Torsional levels of (E)-2-fluoroethenol

Let φ be the C–C–O–H dihedral angle of (E)-2-fluoroethenol (SMILES O/C=C/F). In cm⁻¹, on 2π-periodic functions,

H = −F d²/dφ² + V, F = 23, V = 409 + 35 cos φ − 304 cos 2φ − 152 cos 3φ + 12 cos 4φ.

V was fitted to MP2/def2-TZVPP energies along a relaxed scan (rms error 1 cm⁻¹), and F to the inverse reduced moment of inertia; the rounded numbers define H. Let E₀ < E₁ < … be the levels whose states are even in φ. Bound the ground level E₀ and the spacings above it, and find what they prove about the shape of (E)-2-fluoroethenol. All claims are about this model, not about experiment.

Bounds, including derived ones, the tabulated min U and any figure marked "at least", are rounded outwards (lower ones down, upper ones up). Percentages come from the printed numbers.

Between 0° and 180°, V peaks at 75° (794.8) and 180° (234.0). The well at 0° has V = 0.00 and V″ = 2357.0, so its harmonic quantum is √(2·23·2357.0) = 329.27 and its harmonic ground level 164.64. The well at 154° has V = 219.08 and V″ = 532.42, so its harmonic quantum is √(2·23·532.42) = 156.50 and its harmonic ground level 297.33.

For any S(φ), Barta's inequality with exp S gives E₀ ≥ min U, where U = V − 23(S″ + S′²). A cosine series S makes U a polynomial in cos φ, whose minimum is checked by Sturm's theorem.

S = 3.3 cos φ gives U ≈ 283.8 + 110.9 cos φ − 178.8 cos 2φ − 152.0 cos 3φ + 12.0 cos 4φ, with the minima 75.9 at 0° and 80.4 at 141°.

S = 3.92 cos φ + 0.7 cos 2φ gives a U with the minima 153.29 at 16° and 154.24 at 141°.

S = 4.17174 cos φ + 0.82154 cos 2φ − 0.077815 cos 3φ gives a U with the minima 155.4240 at 0°, 155.4246 at 27° and 155.4238 at 136°.

cosines in S | best min U found | distance to the upper bound 155.503980, relative to the zero-point energy 156 | time
1 | 75.9 | 51% | 80 ms
2 | 153.2 | 1.5% | 100 ms
3 | 155.423 | 0.052% | 200 ms
4 | 155.4978 | 0.0040% | 200 ms
6 | 155.5029 | 0.00069% | 500 ms
8 | 155.503932 | 3.1×10⁻⁵% | 600 ms

Excited levels need another argument. Keep cos mφ for m ≤ M. Within the omitted waves H ≥ 23m², and only the first 4 of them couple back, so a finite matrix bounds every level from below. That floor passes E₁ only from m ≈ √(265.4/23) = 3.4. The upper ends are Ritz values, and the results after this table use M = 14.

M | E₀ | E₁ | time
4 | [146, 166] | [264.89, 265.85] | 6 ms
6 | [155.26, 156.12] | [265.379, 265.401] | 7 ms
8 | [155.499, 155.522] | [265.38690, 265.38715] | 8 ms
10 | [155.50393, 155.50425] | [265.386953, 265.386957] | 10 ms
12 | [155.503979, 155.503982] | [265.386954, 265.386955] | 10 ms
14 | [155.503979, 155.503980] | [265.386954, 265.386955] | 10 ms

In this table Barta's bound with 4 cosines is passed at M = 8. The lowest harmonic level, 164.64, is too high by at least 9.1.

With E₁ in [265.386954, 265.386955], the spacing E₁ − E₀ is 109.88 to 109.89. The same truncation works in the other sector, where the bounds are subtracted before rounding. Among sin mφ, the lowest level is 215.29 to 215.30 above E₀. E₀ is about 78.5 below the lowest peak, at 180°.

Which levels belong to the well at 154°? A Ritz vector's residual, over the certified distance to the neighbouring levels, bounds the error in any probability (Davis–Kahan), here by 8×10⁻⁵. The weights from 75° to 180°, with its symmetric images, are:

level | energy | weight
E₀ | [155.503979, 155.503980] | ≤ 0.001
E₁ | [265.386954, 265.386955] | ≥ 0.999

So E₁ is the first of these levels to lie mostly in that range, and it is below the well's rim, 794.8. That conformer of (E)-2-fluoroethenol is 109.88 to 109.89 cm⁻¹ above the ground level. Against the well at 0°, the minima alone would say 219.08, and the harmonic levels 132.69.

Gaps and ratios use the printed bounds unless stated. Intermediate decimals and uncertified values are each rounded from full precision.